The scattering length of the tail 1/r⁶ − 1/r¹⁰ outside a hard core in the s wave, bounded by its Born series

In the continuum in three dimensions, H = −∇² + g v(r) (ħ = 1, mass ½), with v(r) = 1/r⁶ − 1/r¹⁰ outside a hard core at r = 1, where the wavefunction vanishes. At zero energy and ℓ = 0 the radial function R approaches 1 − a/r. How tightly do N Born terms confine a at g = −37 and g = 60, and what changes with ℓ = 1?

Bounds are rounded outwards (lower ones down, upper ones up), as is the limit on the eigenvalues x, but coefficients in formulas go to the nearest. Percentages, except shares of μ, come from the printed numbers.

Expand r R = Σ(−g)ⁿfₙ from the free solution f₀ = r − 1. Later orders are bounded and solve −fₙ₊₁″ = v fₙ with fₙ₊₁(1) = 0. Then a = 1 + m₀g − m₁g² + m₂g³ − …, with mₙ = fₙ₊₁(∞).

v f₀ = 1/r⁵ − 1/r⁶ − 1/r⁹ + 1/r¹⁰
f₁ = 37/1260 − 1/(12r³) + 1/(20r⁴) + 1/(56r⁷) − 1/(72r⁸)
m₀ = 37/1260 ≈ 0.02936508
m₁ = 662131/1102701600, m₂ ≈ 0.00001437072, m₃ ≈ 3.511281×10⁻⁷, m₄ ≈ 8.610211×10⁻⁹, m₅ ≈ 2.112789×10⁻¹⁰, m₆ ≈ 5.185081×10⁻¹²

These are moments of a positive measure μ on the eigenvalues x of the Birman–Schwinger kernel K = √v (−∇²)⁻¹ √v, and a − 1 = ∫ g dμ/(1 + gx). Here Tr K = 13/360 ≈ 0.036111 and Tr K² = 2263/3580200 ≈ 0.00063209, which exceeds each x², so 0 < x < 1/39. For g > −39, Jensen's inequality for dμ shows that 1 + (37g/1260)/(1 + 0.0204482g) is below a for repulsion and above it for attraction. For x dμ it gives a ≤ 1 + 37g/1260 − 0.000600463g²/(1 + 0.0239327g). For (1 − 39x)dμ, whose mean is (m₁ − 39m₂)/(m₀ − 39m₁) ≈ 0.00672680, it gives a ≥ 1 + 0.00806209g/(1 + 0.00672680g) + 0.0213030g/(1 + g/39). With m₀m₂ − m₁² ≈ 6.1442×10⁻⁸, m₀m₃ − m₁m₂ ≈ 1.6818×10⁻⁹ and m₁m₃ − m₂² ≈ 4.3218×10⁻¹², the two-point Gauss rule sharpens the first formula to 1 + (37g/1260 + 0.000203336g²)/(1 + 0.0273726g + 0.0000703390g²). Decimals are shown rounded, while these formulas, the Born sums and the bounds use unrounded ones. The tables use such rules for N moments, fixing nodes at the ends of the range as needed (Radau, Lobatto), and gaps are relative to a − 1 as found by direct integration.

At g = −37 the sector has no bound state, since 37 < 39:
N | Born sum | lower | upper | gap
1 | −0.08651 | −20.2 | −0.08 | 206%
2 | −0.9085 | −16.12 | −3.46 | 129%
3 | −1.636 | −14.77 | −7.26 | 77%
4 | −2.295 | −13.41 | −8.67 | 48%
5 | −2.892 | −10.12 | −8.7814 | 14%
6 | −3.434 | −8.89 | −8.78734 | 1.0%
7 | −3.926 | −8.7906 | −8.7875190 | 0.031%
Direct integration (uncertified) gives −8.7875238, so the four-term sum misses by 66% and the Gauss rule by 1.2%.

At g = 60 the series diverges, its radius being below m₀/m₁ ≈ 48.90:
N | Born sum | lower | upper | gap
1 | 2.762 | 1.694 | 2.762 | 124%
2 | 0.6002 | 1.791 | 1.911 | 14%
3 | 3.704 | 1.848 | 1.875 | 3.1%
4 | −0.8463 | 1.86128 | 1.8671 | 0.68%
5 | 5.849 | 1.86165 | 1.862131 | 0.056%
6 | −4.008 | 1.8620704 | 1.862105 | 0.0040%
Direct integration (uncertified) gives 1.8620726, so the upper bound has 86% of the slack at N = 4.

With ℓ = 1, R approaches r − a/r², r²R = Σ(−g)ⁿfₙ, f₀ = r³ − 1 and −fₙ₊₁″ + 2fₙ₊₁′/r = v fₙ with fₙ₊₁(1) = 0:
v f₀ = 1/r³ − 1/r⁶ − 1/r⁷ + 1/r¹⁰
f₁ = 309/1540 − 1/(4r) + 1/(28r⁴) + 1/(40r⁵) − 1/(88r⁸)
m₀ = 309/1540 ≈ 0.2006494
m₁ ≈ 0.001243726, m₂ ≈ 0.00001636461, m₃ ≈ 2.328018×10⁻⁷
Now Tr K = 15/616 ≈ 0.024351 and Tr K² = 9311/40554360 ≈ 0.00022959, so 0 < x < 1/65. For g > −65, 1 + 0.132776g/(1 + 0.00150264g) + 0.0678738g/(1 + g/65) ≤ a ≤ 1 + 309g/1540 − 0.00124373g²/(1 + 0.0131577g). At g = −37 that is −10.04 ≤ a ≤ −9.74, around the integrated −9.896, a gap of 2.8% instead of 77%. The Gauss rule 1 + (309g/1540 + 0.00180160g²)/(1 + 0.0151774g + 0.0000125189g²) gives a ≤ −9.882. Numerically, the largest x is 1/68.86 instead of 1/40.75, and its share of μ 38% instead of 81%.